The 3pπ level of FH⁹⁺ at R = 3 bohr

An electron in ℝ³ has H = −½Δ − 9/r_A − 1/r_B in atomic units, with A and B fixed 3 apart. In ξ = (r_A+r_B)/3 and η = (r_B−r_A)/3, 3pπ has axial angular momentum m = 1, one node in ξ and no node in η. We enclose the 3pπ eigenvalue E.

Bounds are rounded outwards (lower ones down, upper ones up). Gaps and percentages come from the printed numbers, unless stated otherwise.

At R = 0 the level is the 3p state of charge 10, at −50/9. At large R, 3pπ becomes A's n = 3 parabolic state with n₁ = 1, n₂ = 0, at −9/2. The multipole series −9/2 − 1/R + 1/(2R²) + 1/(9R³) estimates −4.7737, without proof.

With E = −(2/9)p², 2r_Ar_B(H−E) splits into
X = −∂(ξ²−1)∂ + 1/(ξ²−1) + p²(ξ²−1) − 30ξ on ξ > 1 and Y = −∂(1−η²)∂ + 1/(1−η²) + p²(1−η²) − 24η on |η| < 1.
Let α be X's second eigenvalue, and β Y's lowest. Both grow with p, and they cancel at the p of 3pπ. So any p and λ with α ≥ λ ≥ −β prove E ≥ −(2/9)p², and the reverse inequalities prove the reverse.

For a lower bound take p = 4.65 and λ = 2.5, and put ν = 30/2p = 100/31 and x = 9.3(ξ−1). Expand in Laguerre functions, f = √x e^(−x/2) Σ cₖLₖ⁽¹⁾(x), whose squared norms go as the binomials C(k+1,1). X is the diagonal 18.6(k+1) − ν(ν−1) − 30, plus D†D with D = x d/dx + x/2 − 69/31, minus 4.65/(x+18.6). D†D is a sum of squares that link neighbouring k. The last term is −1/4 plus more squares, since f²x/(x+18.6) is the minimum of (f−d)² + xd²/18.6 over a second series d with coefficients dₖ. Dropping the squares that reach k ≥ 3 can only lower X − 2.5. It leaves a diagonal tail ≥ 34.4 and this form, exact in the proof and rounded here:
−21.33c₀² − 5.460c₁² + 47.61c₂² + (1.726c₀ + 2c₁)² + 2(0.7258c₁ + 3c₂)² + 0.25(c₀ − d₀)² + 0.5(c₁ − d₁)² + 0.75(c₂ − d₂)² + 0.02688(d₀ − d₁)² + 0.08065(d₁ − d₂)².
Gaussian elimination, here and below on the exact form, gives the pivots 0.277 (d₀), −18.3 (c₀), 0.605 (d₁), 0.323 (c₁), 0.806 (d₂), 7.57 (c₂). Each negative one counts an eigenvalue under λ, and with one negative pivot, α ≥ 2.5.

On series Σ (2l+1)uₗPₗ⁽¹⁾(η) of associated Legendre functions, Y + 2.5 has the form Σ C(l+1,2)[(2l+1)(l²+l−21.5)uₗ² + 24(l+2)(uₗ−uₗ₊₁)² + 21.6225(l+2)(l+3)(uₗ−uₗ₊₂)²/(2l+3)]. Dropping the squares that reach l ≥ 9 leaves a tail ≥ 68.5 and this symmetric 8×8 band matrix:
l | diagonal | to l+1 | to l+2 | pivot
1 | 65.39 | −72 | −51.89 | 65.4
2 | 312.8 | −288 | −185.3 | 234
3 | 1093 | −720 | −432.5 | 542
4 | 3036 | −1440 | −825.6 | 1067
5 | 7192 | −2520 | −1397 | 2175
6 | 15154 | −4032 | −2180 | 6217
7 | 25967 | −6048 | – | 17716
8 | 39134 | – | – | 34369
With no negative pivot, β ≥ −2.5 and E ≥ −(2/9)(4.65)² ≥ −4.805.

For an upper bound keep every square, but set the coefficients with k ≥ 3 or l ≥ 9 to zero, which can only raise α and β. At p = 4.62, λ = 2.3 and ν = 250/77, X − 2.3 gives
−21.36c₀² − 5.769c₁² + 46.79c₂² + (1.747c₀ + 2c₁)² + 2(0.7468c₁ + 3c₂)² + 3(−0.2532c₂)² + 0.25(c₀ − d₀)² + 0.5(c₁ − d₁)² + 0.75(c₂ − d₂)² + 0.02706(d₀ − d₁)² + 0.08117(d₁ − d₂)² + 0.1623d₂²,
with pivots 0.277 (d₀), −18.3 (c₀), 0.606 (d₁), 0.0927 (c₁), 0.933 (d₂), −158 (c₂), so α < 2.3. Y + 2.3 gives Σ C(l+1,2)[(2l+1)(l²+l−21.7)uₗ² + 24(l+2)(uₗ−uₗ₊₁)² + 21.3444(l+2)(l+3)(uₗ−uₗ₊₂)²/(2l+3)], which is about −3063 at (u₁, u₂, u₃, u₄, u₅, u₆, u₇, u₈) = (50, 33, 18, 8, 3, 1, 0, 0). So β < −2.3 and E < −4.743.

Keeping N Laguerre and L Legendre terms, and tuning p, gives these bounds on E. The spreads are the distances between the two bounds on α, and on β, at the true p.
N | L | α spread | β spread | lower | upper | gap/(−E) | time
0 | 0 | – | – | −10.5 | none | – | 6 ms
3 | 2 | 0.0005 | 27 | −8.76 | −3.61 | 108% | 8 ms
3 | 4 | 0.0005 | 8 | −6.25 | −4.59 | 35% | 7 ms
3 | 6 | 0.0005 | 0.6 | −4.88 | −4.76 | 2.5% | 7 ms
3 | 8 | 0.0005 | 0.01 | −4.7800 | −4.7783 | 0.036% | 8 ms
3 | 10 | 0.0005 | 7×10⁻⁵ | −4.778527 | −4.778442 | 0.0018% | 7 ms
4 | 12 | 4×10⁻⁶ | 2×10⁻⁷ | −4.77846122 | −4.77846056 | 1.4×10⁻⁵% | 8 ms
5 | 12 | 7×10⁻⁸ | 2×10⁻⁷ | −4.778460755 | −4.778460711 | 9.2×10⁻⁷% | 8 ms
The first row, with no squares, solves 8p + 15/p − 225/p² = 52.25. With long cuts but one whole group of squares omitted, the bound is −6.58 without p²(1−η²) (38% too low), −5.61 without 24(1−η) (17% too low), −5.17 without D†D (8.2% too low) and −4.7846 without the differences of the dₖ (0.13% too low). The estimate −4.7737 was 0.10% too high.

Uncertified, the eigenfunctions of X and Y for 3pπ have ⟨ξ⟩ = 1.431, ⟨ξ²⟩ = 2.158, ⟨η⟩ = 0.809 and ⟨η²⟩ = 0.673. So ⟨1/r_A⟩ = (2/3)(1.431 + 0.809)/(2.158 − 0.673) = 1.01, ⟨1/r_B⟩ = (2/3)(1.431 − 0.809)/(2.158 − 0.673) = 0.279. Their unrounded values give ⟨−½Δ⟩ = 4.55 and, by the virial theorem, dE/dR = 0.076.

Changing B's charge at R = 3, cuts that reach a gap of 0.01% before rounding give:
Z_B | p | N | L | E
0 | 4.5 | 3 | 9 | [−4.5003, −4.4999]
0.25 | 4.5 | 3 | 9 | [−4.5698, −4.5694]
0.5 | 4.6 | 3 | 9 | [−4.6393, −4.6390]
0.75 | 4.6 | 3 | 9 | [−4.7090, −4.7086]
1 | 4.6 | 3 | 9 | [−4.7787, −4.7784]
1.25 | 4.7 | 3 | 9 | [−4.8485, −4.8482]
1.5 | 4.7 | 3 | 9 | [−4.9184, −4.9181]